Is BaOH linear or bent?

Let ρ be the departure of the Ba–O–H angle of BaOH from 180°, in radians, and model the bend as motion in a whole plane with radius ρ. In cm⁻¹,

H = −20.6∇² + V, V = 1791ρ² − 312ρ⁴ + 85ρ⁶.

V was fitted to CCSD(T)/def2-TZVPP energies along a relaxed scan to ρ = 1.3 (rms error under 0.5 cm⁻¹), and K = 20.6 comes from the mass-weighted length of that path's inner part; the rounded numbers define H. Its levels E(n, ℓ) have n radial nodes and angular momentum ℓ. Bound γ = 1 − 4[E(0,1) − E(0,0)]/[E(1,0) − E(0,0)], which is −1 for a harmonic linear molecule and +1 for a rigidly bent one. All claims are about this model, not about experiment.

Bounds, including derived ones, are rounded outwards (lower ones down, upper ones up). Slacks come from the printed numbers.

V is lowest at 180°, with harmonic quantum 2√(20.6·1791) = 384.2. Put t = ρ². The uncertainty relation in sector ℓ is ⟨−∇²⟩⟨t⟩ ≥ (ℓ + 1)², so a line under V(t) gives a bound. V exceeds its tangent at t = b by (−312 + 170b + 85t)(t − b)², which is nonnegative only for b ≥ 1.83. For ℓ = 0, b = 1.836 gives −0.40 + 2√(20.6·1504.9145), so E(0,0) ≥ 351. For ℓ = 1, b = 1.836 gives −0.40 + 4√(20.6·1504.9145), so E(0,1) ≥ 703. For ℓ = 2, b = 1.836 gives −0.40 + 6√(20.6·1504.9145), so E(0,2) ≥ 1056.

From above, the radial function ρ^p exp(−kt) has ⟨tʲ⟩ = (p + 1)…(p + j)/(2k)ʲ and kinetic energy 2Kk(1 + ℓ²/p), or 2Kk at ℓ = 0. For ℓ = 0, p = 0 and k = 4.5 give kinetic energy 185.4000 and ⟨V⟩ = 199.0000 − 7.7037 + 0.6996, so E(0,0) ≤ 377.396. For ℓ = 1, p = 1 and k = 4.43 give kinetic energy 365.0320 and ⟨V⟩ = 404.2889 − 23.8473 + 2.9331, so E(0,1) ≤ 748.407. For ℓ = 2, p = 2 and k = 4.37 give kinetic energy 540.1320 and ⟨V⟩ = 614.7597 − 49.0132 + 7.6390, so E(0,2) ≤ 1113.518.

Barta's bound, the least local energy Hψ/ψ of a nodeless radial function, can follow the shape of V. The function exp(−2.74555t)(1 + 0.206t)^(−8.9) has local energy

(377.305 + 156.545t + 8.69708t² + 6.1004t³ + 21.78t⁴ + 3.60706t⁵)/(1 + 0.206t)²,

which dips to 377.3055 at t = 0 and 377.3060 at t = 0.25. The table gives its minimum, checked by Sturm's theorem, and each bound's slack, which is its distance to the opposite bound in the last row of the final table, relative to the zero-point energy 377.4.

ℓ | Barta's function | bound | slack | slack of the tangent | slack from above
0 | exp(−2.74555t)(1 + 0.206t)^(−8.9) | 377.305 | 0.018% | 7.0% | 0.0059%
1 | ρ exp(−2.406t)(1 + 0.164t)^(−13) | 747.86 | 0.13% | 12% | 0.014%
2 | ρ² exp(−3.704t)(1 + 0.505t)^(−1.6) | 1113.17 | 0.070% | 15% | 0.022%

E(1,0) has a node, so Barta's bound does not reach it. Write V = −417.91 + 1704.75ρ² + (79 + 85ρ²)(ρ² − 2.3)², and replace the square of R = ρ² − 2.3 by RPR ≤ R², where P projects on N states of the oscillator in front (and likewise for ρR, with ρ times those states), as Bazley and Fox do. That lowers every level and leaves a finite matrix. With Ritz values from above, in N + 2 states:

N | E(0,0) | E(0,1) | E(0,2) | E(1,0) | γ | time
1 | [375.4, 377.4] | [745.2, 748.4] | [1109.5, 1113.5] | [740, 1108] | [−3.2, −1.0] | 10 ms
2 | [377.3693, 377.3739] | [748.3475, 748.3527] | [1113.4302, 1113.4338] | [1103.2, 1107.7] | [−1.045, −1.031] | 10 ms
3 | [377.37351, 377.37384] | [748.3515, 748.3527] | [1113.4311, 1113.4338] | [1107.6705, 1107.6759] | [−1.03194, −1.03191] | 20 ms
4 | [377.37383, 377.37384] | [748.35266, 748.35267] | [1113.4337, 1113.4338] | [1107.6720, 1107.6759] | [−1.03194, −1.03191] | 60 ms
5 | [377.37383, 377.37384] | [748.35266, 748.35267] | [1113.4337, 1113.4338] | [1107.6757, 1107.6759] | [−1.03193, −1.03191] | 40 ms

So in this model BaOH is close to the linear limit. E(1,0) − E(0,2), which is zero for an oscillator, lies in [−5.7581, −5.7578].

Gaps and ratios use the printed bounds unless stated. Intermediate decimals and uncertified values are each rounded from full precision. The verdict uses the row N = 5.